Choosing moments to bound the energy of a C₈H₆ hydrocarbon with two squares in the Hubbard model

The molecule is C₈H₆, with the SMILES C=C1C=C2C1=CC2=C. Its eight carbons, numbered in that order, have one π orbital each, and the nine bonds are 1–2–…–8, 2–5 and 4–7. The Hamiltonian is H = −t Σ hᵢⱼ + U Σ nᵢ↑nᵢ↓, where hᵢⱼ = Σσ (c†ᵢσ cⱼσ + h.c.) hops along a bond. Here t = 1 and U = 4, so energies are in units of t.

E₀ is the lowest energy of this finite lattice model with eight π electrons. Which of nine families of constraints raise a lower bound on it most cheaply?

Bounds are rounded outwards (lower ones down, upper ones up). Unless stated otherwise, gaps and percentages come from the printed numbers.

The Hückel levels are ±2.523, ±1.441, ±0.567 and ±0.485, so eight free electrons close a shell below a gap of 0.970, at a total of −10.03. With the interaction, the best determinant found, which breaks spin symmetry with |n↑ − n↓| up to 0.88, gives E₀ ≤ −3.933, and a Lanczos vector of spin 0 over 4900 determinants gives E₀ ≤ −4.703. Their difference, 0.770, serves as the correlation energy.

A ground state makes the matrix ⟨A†B⟩ positive semidefinite for A, B in any list of operators, and has ⟨A†(Σnᵢ − 8)⟩ = 0, so the least ⟨H⟩ under these conditions is a lower bound. The first list has 1, cᵢσ, nᵢ, nᵢ↑nᵢ↓, cᵢ↑cᵢ↓, the spins Sᵢ and their adjoints. Averaging over spin rotations, particle–hole conjugation and the symmetry (1↔8, 2↔7, 3↔6, 4↔5) leaves 78 unknown moments, and the bound is −10.033, which up to rounding is no better than dropping the interaction. No state has the optimal moments found. They make atom 2 empty, single and double with probabilities p₀ = 0.000, p₁ = 1.000 and p₂ = 0.000, for which Cauchy–Schwarz limits √(⟨h₁₂⟩² + ⟨h₂₃⟩² + ⟨h₂₅⟩²) to √(8p₁)(√p₀ + √p₂) = 0.00, yet they have √(1.666² + 0.792² + 0.727²) = 1.98.

At atom 2 the equations of motion are
  [c₂↑, H] = −c₁↑ − c₃↑ − c₅↑ + 4n₂↓c₂↑,
  [n₂↓c₂↑, H] = 4n₂↓c₂↑ − (n₂↓c₁↑ − S⁻₂c₁↓ + c†₁↓c₂↑c₂↓) − (n₂↓c₃↑ − S⁻₂c₃↓ + c†₃↓c₂↑c₂↓) − (n₂↓c₅↑ − S⁻₂c₅↓ + c†₅↓c₂↑c₂↓).
They suggest some of these nine candidates, each taken together with adjoints, spin-rotated images and i ↔ j:
- Hubbard operators: nᵢ↓cᵢ↑ on the 8 atoms
- bond hops: c†ᵢσ cⱼσ′ on the 9 bonds
- spin-dressed electrons: Sᶻᵢcⱼ↑ + S⁻ᵢcⱼ↓ on the 9 bonds
- pair-dressed holes: c†ⱼ↓cᵢ↑cᵢ↓ on the 9 bonds
- exchange operators: Sᵢ·Sⱼ on the 9 bonds
- spin-dressed Hubbard operators: Sᶻᵢ(nⱼ↓ − ½)cⱼ↑ + S⁻ᵢ(nⱼ↑ − ½)cⱼ↓ on the 9 bonds
- distant hops: c†ᵢσ cₖσ′ on the 10 pairs i, k two bonds apart
- distant pairs: cᵢσ cₖσ′ on the 10 pairs i, k two bonds apart
- three-site operators: the spin-½ parts of c†cc, one factor per atom, on the 14 connected triples

Each round tries every candidate left. The table gives the share of the remaining gap that it closes, and in brackets the moments that it adds. Of those that close at least 2% and a third of the round's largest share, the best per added moment is kept. A row ends when its family is kept. We stop after six rounds. Figures for sets whose bounds aren't printed use unrounded values.

candidate | round 1 | round 2 | round 3 | round 4 | round 5 | round 6
Hubbard operators | 86% (22)
bond hops | 69% (98) | 0% (98) | 12% (91) | 5% (66) | 7% (66) | 12% (17)
spin-dressed electrons | 0% (65) | 58% (87)
pair-dressed holes | 49% (53) | 6% (80) | 3% (138) | 8% (122) | 7% (166) | 12% (270)
exchange operators | 0% (47) | 0% (47) | 0% (47) | 0% (47) | 1% (40) | 0% (40)
spin-dressed Hubbard operators | 0% (79) | 24% (87) | 26% (124) | 22% (124)
distant hops | 0% (148) | 0% (138) | 22% (122) | 6% (96) | 8% (96) | 0.4% (45)
distant pairs | 0% (90) | 0% (80) | 19% (80)
three-site operators | 0% (580) | 14% (678) | 56% (859) | 46% (812) | 45% (1052)

round | added | moments | largest block | seconds for the kept set | E₀ ≥ | gap/correlation energy
1 | Hubbard operators | 100 | 8 | 0.07 | −5.459 | 98%
2 | spin-dressed electrons | 187 | 17 | 0.1 | −5.022 | 41%
3 | distant pairs | 267 | 17 | 0.2 | −4.962 | 34%
4 | spin-dressed Hubbard operators | 391 | 26 | 0.3 | −4.906 | 26%
5 | three-site operators | 1443 | 68 | 5.9 | −4.815 | 15%
6 | bond hops | 1460 | 68 | 7.0 | −4.802 | 13%

The spin-dressed electrons work together with the Hubbard operators: they raise the bound by under 0.001 in round 1, but by 0.437 in round 2. Once the Hubbard operators are in, the gain from bond hops falls from 3.699 to under 0.001. Leaving one family out of the final set multiplies its gap by 4.2 (Hubbard operators), 4.8 (spin-dressed electrons), 1.00 (distant pairs), 1.38 (spin-dressed Hubbard operators), 1.94 (three-site operators) and 1.13 (bond hops).

Here are some uncertified moments of the optima found, beside the symmetry-averaged trial state's. Spin correlations are left out where the energy needn't fix them yet.

moment | round 1 | round 2 | round 6 | trial state
⟨n₁↑n₁↓⟩ | 0.053 | 0.063 | 0.068 | 0.071
⟨n₂↑n₂↓⟩ | 0.108 | 0.113 | 0.115 | 0.114
⟨n₃↑n₃↓⟩ | 0.074 | 0.085 | 0.093 | 0.093
⟨n₄↑n₄↓⟩ | 0.088 | 0.099 | 0.106 | 0.108
⟨h₁₂⟩ | 1.134 | 1.163 | 1.174 | 1.228
⟨h₂₃⟩ | 0.824 | 0.757 | 0.709 | 0.662
⟨h₂₅⟩ | 0.751 | 0.684 | 0.665 | 0.601
⟨h₃₄⟩ | 0.989 | 1.053 | 1.099 | 1.124
⟨h₄₅⟩ | 0.644 | 0.594 | 0.563 | 0.563
⟨S₁·S₂⟩ | – | −0.470 | −0.452 | −0.485
⟨S₂·S₃⟩ | – | −0.262 | −0.188 | −0.165
⟨S₂·S₅⟩ | – | −0.223 | −0.156 | −0.128
⟨S₃·S₄⟩ | – | −0.432 | −0.414 | −0.425

The mean occupations per one-electron orbital, each rounded on its own, are:

level | round 1 | round 2 | round 6 | trial state
−2.523 | 1.930 | 1.880 | 1.875 | 1.866
−1.441 | 1.822 | 1.802 | 1.784 | 1.766
−0.567 | 1.493 | 1.574 | 1.596 | 1.594
−0.485 | 1.436 | 1.522 | 1.520 | 1.558
0.485 | 0.564 | 0.478 | 0.480 | 0.442
0.567 | 0.507 | 0.426 | 0.404 | 0.406
1.441 | 0.178 | 0.199 | 0.216 | 0.234
2.523 | 0.070 | 0.120 | 0.125 | 0.134

With the multipliers checked in interval arithmetic, the families kept give −4.802 ≤ E₀ ≤ −4.703. For other values of U, here is the bracket with the first list and Hubbard operators, and the share of it that one more family closes.

U | 1 | 2 | 8 | 16
E₀ ≤ | −8.213 | −6.743 | −2.759 | −1.464
E₀ ≥ | −8.328 | −7.101 | −3.644 | −2.101
bond hops | 0% | 0% | 0.1% | 0.2%
spin-dressed electrons | 54% | 57% | 59% | 61%
pair-dressed holes | 10% | 8% | 4% | 2%
exchange operators | 0% | 0% | 0% | 0%
spin-dressed Hubbard operators | 20% | 20% | 43% | 61%
distant hops | 0% | 0% | 0% | 0%
distant pairs | 0% | 0% | 0% | 0%
three-site operators | 17% | 16% | 11% | 6%